Hydrogen in a spherical cavity: local-energy bounds

In atomic units, H = −½∇² − 1/r acts in the 3D continuum region r < 5, with ψ = 0 at r = 5. Bound E, the lowest level with ℓ = 0, from both sides. Levels are counted within that sector.

Bounds, including intermediate ones, are rounded outwards (lower ones down, upper ones up). Gaps and shortfalls come from the printed numbers.

Removing the wall at r = 5 lowers every level, to the Coulomb level n = 1, so E ≥ −1²/(2·1²) = −0.5000. The tangent 1/r ≤ (1/8)/r² + 2 turns the empty cavity's Bessel order 1/2 into 0. That function's first positive zero exceeds 2.404, so E ≥ 2.404²/50 − 2 ≥ −1.885.

Put r = 5x and write the radial function as f(x). On 0 < x < 1,
  Hf = [−x f″ − 2f′ − 10f]/(50x).
The boundary condition is f(1) = 0. If f > 0 inside, E lies between the extremes of the local energy e = Hf/f (Barta). For e to stay finite, f needs f′(0) = −5f(0) (the cusp) and f″(1) = −2f′(1).

For f = a₀ + a₁x + a₂x² + a₃x³ that means 5a₀ + a₁ = 0, a₀ + a₁ + a₂ + a₃ = 0 and a₁ + 3a₂ + 6a₃ = 0, so f = 3 − 15x + 19x² − 7x³ = (1 − x)(3 − 12x + 7x²). It has a zero between 0 and 1/2, since f(1/2) = −5/8, and gives no bound.

Degree 6 allows:
  f = (1 − x)(12 − 48x + 96x² − 104x³ + 58x⁴ − 13x⁵) = 12 − 60x + 144x² − 200x³ + 162x⁴ − 71x⁵ + 13x⁶,
  f′ = −60 + 288x − 600x² + 648x³ − 355x⁴ + 78x⁵,
  f″ = 288 − 1200x + 1944x² − 1420x³ + 390x⁴,
  50x·Hf = −264x + 960x² − 1240x³ + 510x⁴ + 164x⁵ − 130x⁶,
  e = (−132 + 348x − 272x² − 17x³ + 65x⁴)/(300 − 1200x + 2400x² − 2600x³ + 1450x⁴ − 325x⁵).
Expand both polynomials in x^j(1 − x)^(5 − j):
j | numerator | denominator | ratio
0 | −132 | 300 | −0.440
1 | −312 | 300 | −1.040
2 | −200 | 600 | −0.333
3 | −65 | 400 | −0.163
4 | −53 | 150 | −0.353
5 | −8 | 25 | −0.320
The denominators are positive, so f has no other zero and e is a weighted mean of the ratios. Rows 1 and 3, rounded outwards, prove −1.040 ≤ E ≤ −0.162. Subdivision sharpens that to −0.541 ≤ E ≤ −0.302, with e least near x = 0.26.

Degree 8 allows:
  f = (1 − x)(20 − 80x + 165x² − 219x³ + 197x⁴ − 116x⁵ + 40x⁶ − 6x⁷) = 20 − 100x + 245x² − 384x³ + 416x⁴ − 313x⁵ + 156x⁶ − 46x⁷ + 6x⁸,
  f′ = −100 + 490x − 1152x² + 1664x³ − 1565x⁴ + 936x⁵ − 322x⁶ + 48x⁷,
  f″ = 490 − 2304x + 4992x² − 6260x³ + 4680x⁴ − 1932x⁵ + 336x⁶,
  50x·Hf = −470x + 2158x² − 4480x³ + 5230x⁴ − 3422x⁵ + 1016x⁶ + 28x⁷ − 60x⁸,
  e = (−235 + 844x − 1396x² + 1219x³ − 492x⁴ + 16x⁵ + 30x⁶)/(500 − 2000x + 4125x² − 5475x³ + 4925x⁴ − 2900x⁵ + 1000x⁶ − 150x⁷).
Expand both polynomials in x^j(1 − x)^(7 − j):
j | numerator | denominator | ratio
0 | −235 | 500 | −0.4700
1 | −801 | 1500 | −0.5340
2 | −1267 | 2625 | −0.4827
3 | −1326 | 2650 | −0.5004
4 | −921 | 1775 | −0.5189
5 | −381 | 775 | −0.4916
6 | −99 | 200 | −0.4950
7 | −14 | 25 | −0.5600
Rows 7 and 0 prove −0.5600 ≤ E ≤ −0.4700.

The next level in the sector is Δ ≈ 0.638 higher. Polynomials fitted to flatten e about a numerical solution's energy, checked exactly, give:
degree | lower | upper | gap/Δ | seconds
5 | −0.67 | −0.26 | 0.64 | 0.009
7 | −0.505 | −0.484 | 0.033 | 0.01
9 | −0.49670 | −0.49613 | 8.9e-4 | 0.02
11 | −0.4964217 | −0.4964123 | 1.5e-5 | 0.02
14 | −0.496417012 | −0.496417001 | 1.7e-8 | 0.03

At E ≈ −0.4964 the eigenfunction's series begins 1 − 5x + 12.5x² − 20.7x³ + 25.8x⁴ − 25.8x⁵, and f/20 begins 1 − 5x + 12.3x² − 19.2x³ + 20.8x⁴ − 15.7x⁵. The printed f of degree 8 has ⟨r⟩ ≈ 1.429, against 1.440 for the eigenfunction (both uncertified). Its bounds are 0.14 Δ apart, while its mean energy is only 5.6e-5 Δ above E (from unrounded values). The comparison bounds fall short of the best upper bound by 0.0056 Δ (free atom) and 2.2 Δ (inverse-square tangent).

The sector's lowest level of H + gr² is concave in g, with slope ⟨r²⟩. Local-energy bounds put it above −0.493745 at g = 0.001, above −0.499116 at g = −0.001 and below −0.496417 at g = 0. The two chords give 2.672 ≤ ⟨r²⟩ ≤ 2.699.